27 particles with the Coulomb repulsion 1/r in a periodic 3D cell

27 identical classical particles lie in a periodic cell of volume 27, which is the primitive cell of an fcc lattice. They and their images interact by v(r) = 1/r, in a uniform neutralizing background. Enclose e₀, the least value of the energy per particle e.

Bounds are rounded outwards (lower ones down, upper ones up) after allowing for numerical error, which can move even a round value. Gaps come from the printed bounds.

The edges are 3.367, 3.367, 3.367, and the wave exp(2πik·x) with indices (n₁ n₂ n₃) has k² = q/22.679, where q = 3n₁² + 3n₂² + 3n₃² − 2n₁n₂ − 2n₁n₃ − 2n₂n₃. Take Ewald's split v = s + w with s = erfc(√π r)/r, and let a hat denote the Fourier transform. Then e = b + ½ Σ s(r) + ½ Σ m ŵ(k). The first sum is over a particle's partners and images, averaged over particles, and the second over k ≠ 0, with m = |Σ exp(2πik·x)|²/729. The constant is b = [−ŝ(0) − w(0)]/2 = −1.5. Both sums are nonnegative, so e₀ ≥ −1.5001.

A Bravais lattice fits if its reciprocal basis has integer indices with determinant ±27. The best found are:
basis | q | first three r (partners) | ½ Σ s | ½ Σ m ŵ | e, at most
(2 0 3) (1 3 3) (3 0 0) | 27, 27, 27 | 1.122 (12), 1.587 (6), 1.944 (24) | 0.02633 | 0.02953 | −1.44414
(1 0 3) (0 3 0) (3 0 0) | 24, 27, 27 | 0.99 (2), 1.122 (6), 1.183 (2) | 0.030002 | 0.032873 | −1.43712
(1 0 3) (1 3 3) (3 2 0) | 24, 27, 27 | 0.99 (2), 1.066 (2), 1.122 (2) | 0.03039 | 0.03305 | −1.43656
(1 0 3) (3 3 3) (2 −1 −1) | 24, 27, 24 | 0.99 (2), 1.043 (2), 1.109 (2) | 0.03251 | 0.03583 | −1.4316
None of 304 numerical descents beats the first.

Following Delsarte and Yudin, move a function g(x) = Σ g_k cos(2πk·x)/27 from the first sum to the second. Both stay nonnegative if g lies below s summed over images and g_k ≥ −ŵ(k), and the bound rises by [g₀ − g(0)]/2. Linear programs find g, and Taylor bounds on boxes prove the inequality. Gaps are relative to the 0.0559 between b and the upper bound. Unused waves have g_k = 0, so their ½ Σ m ŵ is dropped, which is listed for the best trial on the same scale. The relaxed (dual) optimum can give an unused wave an impossible m ≤ −0.002, and the first with k² < 5.5 is named.
q up to | waves | lower bound | gap | dropped | violated | seconds
8 | 26 | −1.4931 | 88% | 53% | m(2 2 1) = −0.061 | 0.3
16 | 64 | −1.4795 | 63% | 53% | m(3 2 2) = −0.011 | 0.3
27 | 168 | −1.4584 | 26% | 7.4% | m(4 3 3) = −0.0076 | 0.2
52 | 410 | −1.44590 | 3.1% | under 0.1% | m(5 4 3) = −0.076 | 1.3
83 | 820 | −1.44502 | 1.6% | under 0.1% | m(7 5 2) = −0.11 | 4.6
108 | 1242 | −1.44501 | 1.6% | under 0.1% | m(7 5 2) = −0.10 | 6.8
So −1.44501 ≤ e₀ ≤ −1.44414.

Some waves of the best certificate, with m averaged over those related by symmetry (uncertified; 0 means zero within the solvers' tolerance):
indices | number | q | k | ŵ | ŵ + g_k | m, relaxed | m, trial
(1 1 1) | 8 | 3 | 0.364 | 1.59 | 1.60 | 0 | 0
(1 1 0) | 6 | 4 | 0.420 | 1.04 | 1.04 | 0 | 0
(2 1 1) | 12 | 8 | 0.594 | 0.298 | 0.284 | 0 | 0
(2 2 1) | 24 | 11 | 0.696 | 0.143 | 0.123 | 0 | 0
(2 2 2) | 8 | 12 | 0.727 | 0.114 | 0.0937 | 0 | 0
(2 2 0) | 6 | 16 | 0.840 | 0.0492 | 0.0304 | 0 | 0
(3 2 2) | 24 | 19 | 0.915 | 0.0273 | 0.0116 | 0 | 0
(3 2 1) | 24 | 20 | 0.939 | 0.0226 | 0.00790 | 0 | 0
(3 3 2) | 24 | 24 | 1.029 | 0.0108 | 0 | 0.0070 | 0
(3 3 1) | 24 | 27 | 1.091 | 0.00635 | 0 | 0.19 | 0.25
(3 3 3) | 8 | 27 | 1.091 | 0.00635 | 0 | 0.27 | 0.25
(4 2 2) | 12 | 32 | 1.188 | 0.00268 | 0 | 0.26 | 0
(4 3 2) | 48 | 35 | 1.242 | 0.00162 | 0 | 0.039 | 0
(3 3 0) | 6 | 36 | 1.260 | 0.00137 | 0 | 0.070 | 0
(4 3 3) | 24 | 36 | 1.260 | 0.00137 | 0 | 0.071 | 0.25
Over all waves, and from unrounded values, the trial's ½ Σ (ŵ + g_k) m is under 1% of the gap, and its pairs' s − g is the rest.

The infinite bcc crystal has e = −1.44423. That lies within the enclosure, so no frustration is proved.